The magnetization curve of the spin-(½, 5/2) Heisenberg sawtooth chain with single-ion anisotropy

Each cell n ∈ ℤ has spins aₙ and bₙ of lengths ½ and 5/2 (ħ = 1), and

H = H₀ − h Sᶻ_total, with H₀ = Σₙ [aₙ·bₙ + bₙ·aₙ₊₁ + 2 aₙ·aₙ₊₁ − 0.5 (bᶻₙ)²].

Bound M, the ground state's Sᶻ per cell, for h ≥ 0.

Bounds on energies, M and h are rounded outwards (lower ones down, upper ones up). Widths come from the printed bounds.

Let e(h) be the ground-state energy per cell. At h = 1.5, the translates of

K = 0.4 a₁·b₁ + 0.6 a₂·b₂ + 0.6 b₁·a₂ + 0.4 b₂·a₃ + a₁·a₂ + a₂·a₃ − 0.25 (bᶻ₁)² − 0.25 (bᶻ₂)² − 0.4 aᶻ₁ − 0.7 aᶻ₂ − 0.4 aᶻ₃ − 0.75 bᶻ₁ − 0.75 bᶻ₂

add up to H. The lowest sectors of K begin at −6.691 for total Sᶻ = 5/2 (28 states), −8.5444 for 7/2 (20), −8.521 for 9/2 (12) and −8.263 for 11/2 (5). So e(1.5) ≥ −8.545.

Below, L ≤ e comes in the same way from clusters of up to seven spins, with optimized weights. These are separate certificates, which are not printed, and L(1.5) = −8.5362 improves on the bound from K. A matrix-product state with ⟨H₀⟩ ≤ ε and magnetization m (both rounded safely) gives e ≤ U = ε − hm, rounded up. Reversing all spins shows that M ≥ 0 for h > 0. A ground state at h is a trial state at h′, so (h′ − h)M ≤ U(h) − L(h′), and the best h′ on each side gives the last column. A cluster certificate proves M = 3 for h > 9.001.

h | ε | m | U | L | proved M
0 | −5.5325 | 2 | −5.5325 | −5.53345 | within ±2.01
0.75 | −5.5325 | 2 | −7.0325 | −7.0344 | 1.9987 to 2.0050
1.5 | −5.5325 | 2 | −8.5325 | −8.5362 | 1.99 to 2.11
2.25 | −5.1695 | 2.1749 | −10.063 | −10.109 | 2.03 to 2.33
3 | −4.8143 | 2.3129 | −11.753 | −11.807 | 2.19 to 2.44
3.75 | −4.5505 | 2.3916 | −13.519 | −13.58 | 2.28 to 2.52
4.5 | −4.3081 | 2.4506 | −15.3358 | −15.422 | 2.35 to 2.55
5.25 | −4.0674 | 2.5 | −17.1924 | −17.296 | 2.40 to 2.59
6 | −3.8288 | 2.5421 | −19.0814 | −19.17 | 2.44 to 2.64
6.75 | −3.4859 | 2.5958 | −21.0075 | −21.069 | 2.48 to 2.70
7.5 | −3.0216 | 2.6608 | −22.9776 | −23.029 | 2.54 to 2.77
8.25 | −2.3218 | 2.7494 | −25.0043 | −25.063 | 2.63 to 2.83
9 | −0.12499 | 3 | −27.12499 | −27.12501 | 2.74 to 3
9.75 | −0.125 | 3 | −29.375 | −29.375 | 3

The trial energy −5.5325 − 2h exceeds L(0) by at most 0.00095 and L(1.5) by at most 0.0037, so 2 − 0.00095/h ≤ M ≤ 2 + 0.0037/(1.5 − h) in between. For 0.375 ≤ h ≤ 1.125, this keeps M within 1.997 to 2.010, where 2 is 2/3 of saturation. The trial state at h = 0 has, averaged over n, ⟨aᶻₙ⟩ = −0.435, ⟨bᶻₙ⟩ = 2.435, ⟨aₙ·bₙ⟩ = −1.478, ⟨bₙ·aₙ₊₁⟩ = −1.478, ⟨aₙ·aₙ₊₁⟩ = 0.211 and ⟨(bᶻₙ)²⟩ = 5.995.

At h = 0.75, the rows 0 and 1.5 give (−5.53345 + 7.0325)/0.75 ≤ M ≤ (−7.0325 + 8.5362)/0.75. That interval depends on the cluster (a run of sites in the order a₁, b₁, a₂, …) as follows. The row a₁…a₃ beats the −8.545 of K on the same cluster, because K has simple weights in place of the optimal ones.

best of up to three clusters of each length, by the sum of both L | L(0) | L(1.5) | M(0.75) | width, as a part of saturation | time
a₁b₁a₂ | −5.687 | −8.604 | 1.79 to 2.10 | 10% | 0.03 s
a₁…b₂ | −5.583 | −8.582 | 1.93 to 2.07 | 4.7% | 0.1 s
a₁…a₃ | −5.552 | −8.5422 | 1.974 to 2.013 | 1.3% | 0.1 s
a₁…b₃ | −5.5397 | −8.542 | 1.990 to 2.013 | 0.77% | 0.8 s
first table (up to 7 spins) | −5.53345 | −8.5362 | 1.9987 to 2.0050 | 0.21% | 1 s

The rounded table can't prove an exactly flat plateau, but it limits how wide one can be. A state of magnetization M has ⟨H₀⟩ ≥ L + hM for every row of the first table. To be a ground state it must lie at or below every trial energy, which is possible only between the fields listed here for chosen values of M.

M | ⟨H₀⟩ ≥ | lowest h | highest h
0 | −5.53345 | 0 | (−5.5325 + 5.53345)/2 ≤ 0.01
1 | −5.53345 | 0 | (−5.5325 + 5.53345)/(2 − 1) ≤ 0.01
2 | −5.53345 | 0 | (−5.1695 + 5.53345)/(2.1749 − 2) ≤ 2.09